The two lowest ⁵S° levels of Ar¹⁴⁺, by Lehmann's method

Ar¹⁴⁺ has four electrons around a clamped point nucleus of charge Z = 18. In the continuum, H = Σᵢ(pᵢ²/2 − 18/rᵢ) + Σᵢ<ⱼ 1/rᵢⱼ hartree. The sector ⁵S° has spin 2, L = 0 and odd parity, with multiplets at E₁ ≤ E₂ ≤ …. Enclose E₁ and E₂.

Bounds and ranges are rounded outwards (lower ends down, upper ends up), with c and η rounded up. Gaps and the last table's ranges come from the printed numbers.

For a large nuclear charge Z, first-order perturbation theory gives:
order as Z → ∞ | configuration | energy | at Z = 18
1 | 1s2p³ | −(7/8)Z² + 1.1694Z | −262.45
2 | 1s2p²3p | −(29/36)Z² + 0.9126Z | −244.57
3 | 1s2p²4p | −(25/32)Z² + 0.7870Z | −238.96

Lehmann's method needs a proved count of the ⁵S° levels below some ρ. Bazley's inequality 1/r₁₂ ≥ P(P r₁₂ P)⁻¹P gives solvable Hamiltonians below H, where P projects on pairs from a set of hydrogenic and compact Slater-type orbitals. All omitted orbitals of each l are lowered to the first of them (marked ≥) and feel no repulsion, so the lowest state that uses one is infinitely degenerate, and caps every bound.
orbitals | states | cap (core + omitted orbitals) | E₁ ≥ | E₂ ≥ | E₃ ≥
no repulsion | – | – | −283.5 | −261 | −253.125
1s, 2p–4p | 10 | ⁴Pᵉ + ≥5p at −239.878 | −265.266 | −246.889 | −240.981
1s, 2p–5p + 5 compact | 262 | ⁴Pᵉ + ≥6p at −236.869 | −263.525 | −245.527 | −239.732
1s, 2p–5p + 25 compact | 16972 | ⁴Pᵉ + ≥6p at −236.757 | −263.303 | −245.273 | −239.523
1s, 2p–7p, 3d–4d + 25 compact | 31064 | ⁴Pᵉ + ≥8p at −234.788 | −263.302 | −245.270 | −239.511

From above, 500 Gaussians exp(−Σ aᵢⱼ rᵢ·rⱼ) times u·(v × w), with u, v and w linear in the rᵢ, projected on ⁵S°, give E₁ ≤ −263.265768 and E₂ ≤ −245.24437. E₁ and E₂ are at least 17 apart; E₂ and E₃ are at least 5.7 apart. So exactly two levels lie below ρ = −239.511.

If (H − x)(H − ρ)/(H + c) is negative on a j-dimensional trial space, with H + c > 0, at least j levels lie between x and ρ. For normalized Ritz vectors ψᵢ with values Uᵢ, the inverse is needed only on Rᵢ = (H − Uᵢ)ψᵢ, and only from above (Goerisch). Split H into kinetic and potential energy, T + V. In this sector H ≥ −263.302, so a dilation gives 0.77T + V ≥ −263.302/0.77. Hence H + c ≥ 0.23(T + 40) for c = 352 ≥ 0.23 × 40 + 263.302/0.77. Heat kernels then give a matrix η ≥ ⟨Rᵢ,(T + 40)⁻¹Rⱼ⟩. As (ρ + c)/0.23 ≤ 490, level i loses about 490ηᵢᵢ/(ρ − Uᵢ) while that is well below the spacings. Otherwise a higher vector's loss can drag down the levels beneath it. The proved bounds solve the whole 2×2 problem, in ball arithmetic.
15 Gaussians (5.7 s):
  U₁ = −262.859, ‖R₁‖² = 8410, η₁₁ = 0.237, proved E₁ ≥ −280.9
  U₂ = −244.474, ‖R₂‖² = 14000, η₂₂ = 0.557, proved E₂ ≥ −267.5
50 Gaussians (19 s):
  U₁ = −263.248, ‖R₁‖² = 3470, loss ≈ 490 × 0.0150/23.7 = 0.31, proved E₁ ≥ −263.557
  U₂ = −245.219, ‖R₂‖² = 3610, loss ≈ 490 × 0.0211/5.71 = 1.8, proved E₂ ≥ −246.99
180 Gaussians (200 s):
  U₁ = −263.26549, ‖R₁‖² = 609, loss ≈ 490 × 2.88×10⁻⁴/23.8 = 0.0059, proved E₁ ≥ −263.27142
  U₂ = −245.2439, ‖R₂‖² = 637, loss ≈ 490 × 4.75×10⁻⁴/5.73 = 0.041, proved E₂ ≥ −245.2844
500 Gaussians (1600 s):
  U₁ = −263.265768, ‖R₁‖² = 129, loss ≈ 490 × 1.75×10⁻⁵/23.8 = 3.6×10⁻⁴, proved E₁ ≥ −263.266128
  U₂ = −245.24437, ‖R₂‖² = 136, loss ≈ 490 × 2.88×10⁻⁵/5.73 = 0.0025, proved E₂ ≥ −245.24683

Lower bounds with 500 Gaussians, and gaps relative to binding energies of about 31.0 and 13.0:
method | E₁ | E₂
comparison Hamiltonian | −263.302 (0.12%) | −245.270 (0.20%)
Lehmann without the weight 1/(H + c) | −269.76 (21%) | −267.9 (174%)
one vector, ρ = the next comparison level | −263.266214 (0.0014%) | −245.24683 (0.019%)
one vector, ρ = the bound just proved for the level above | −263.266213 (0.0014%) | −245.24683 (0.019%)
both vectors together | −263.266128 (0.0012%) | −245.24683 (0.019%)
For E₁, moving ρ from −245.270 to −239.511 by including the higher vector narrows the gap by a factor of 1.2.

Only a core of unnatural parity couples with a free electron to S°. The ⁵S° continuum starts at the lowest ⁴Pᵉ level of Ar¹⁵⁺, which a separate calculation puts in [−232.23643, −232.23629]. The best enclosures follow, with each binding energy also written as 112.5/ν². The last two columns are the trial states', and uncertified.
i | Eᵢ | Eᵢ − E₁ | binding | ν | ⟨Σrᵢ⟩ | repulsion
1 | [−263.266128, −263.265768] | 0 | [31.02933, 31.02984] | [1.904085, 1.904102] | 0.995 | 19.41
2 | [−245.24683, −245.24437] | [18.0189, 18.0218] | [13.0079, 13.0106] | [2.94054, 2.94085] | 1.48 | 15.07